Particular solutions in a convex pentagon

The vertices are A(0, 0), B(1, 0), C(3, 1), D(2, 2) and E(0, 1), anticlockwise. Enclose the lowest eigenvalues of the continuum −∇² with hard walls.

Bounds are rounded outwards (lower ones down, upper ones up), and the relative error ε is rounded up.

In polar coordinates about a corner, with θ = 0 on the next side and continuous across the polygon, write [ν] = J_ν(2.64r) sin νθ. If ν is a multiple of 180°/angle, this vanishes on both adjacent sides. The sum u of the terms below solves −∇²u = 2.64²u exactly, and is fitted to be small on the walls. Every fit starts from an accurate finite-element estimate of the level.

corner | angle | terms | r, θ at (1.4, 1) | value there
A | 90° | −1.38[2] − 0.85[4] | 1.720, 35.5° | −0.4505
B | 153.43° | 1.93[1.173] + 0.72[2.346] + 0.4[3.519] + 1.52[4.693] | 1.077, 41.6° | 0.9728
C | 71.57° | 0.17[2.515] | 1.600, 45.0° | 0.0651
D | 108.43° | 1.17[1.660] − 0.59[3.320] | 1.166, 32.5° | 0.3121
E | 116.57° | 1.26[1.544] − 0.11[3.088] − 1.68[4.633] | 1.400, 90.0° | 0.1025

side | u at its midpoint, corner by corner | proved bound on its size along the side
AB | −0.0103 − 0.2774 + 0.2865 = −0.0012 | 0.0081
BC | −0.2163 + 0.4175 − 0.1828 = 0.0184 | 0.020
CD | 0.2495 + 0.4339 − 0.6808 = 0.0026 | 0.014
DE | 0.0603 − 0.0844 + 0.0181 = −0.0060 | 0.015
EA | 0.1464 − 0.0289 − 0.1213 = −0.0038 | 0.012

On the disc of radius 0.6 about (1.4, 1), the angular mean of u is 1.002 J₀(2.64r), whose square integrates to 1.002²π×0.6²(J₀² + J₁²), with J₀ = 0.465 and J₁ = 0.568 at the rim. So ‖u‖ ≥ 0.782. Then ε = (wall maximum)√area/‖u‖ ≤ 0.020√3.5/0.782 ≤ 0.048, and Moler–Payne puts a level between 2.64²/(1 ± ε), in [6.65, 7.33]. It is λ₁, since finite elements prove λ₂ ≥ 11.2. Longer sums, with the wavenumber refitted, give:

terms | relative error ε | lower | upper | time
16 | 0.036 | 6.72 | 7.23 | 0.1 s
24 | 0.00060 | 6.9676 | 6.9761 | 0.2 s
32 | 9.4×10⁻⁶ | 6.97176 | 6.97190 | 0.2 s
40 | 8.0×10⁻⁷ | 6.971828 | 6.971840 | 0.3 s

With one corner left out and all 32 terms placed at the others, ε is 0.029 without B (ν = 1.173), 0.0096 without E (ν = 1.544), 0.0058 without D (ν = 1.660), 0.00063 without C (ν = 2.515) and 0.00015 without A (ν = 2).

Higher levels are enclosed in the same way, and numbered by finite-element bounds on their neighbours.

level | the one before ≤ | the next ≥ | ε, 40 terms | enclosure
2 | 6.98 | 18.0 | 1.5×10⁻⁶ | 11.333055 to 11.333090
3 | 11.4 | 23.2 | 2.1×10⁻⁵ | 18.28462 to 18.28540
4 | 18.3 | 27.0 | 8.7×10⁻⁶ | 23.57555 to 23.57597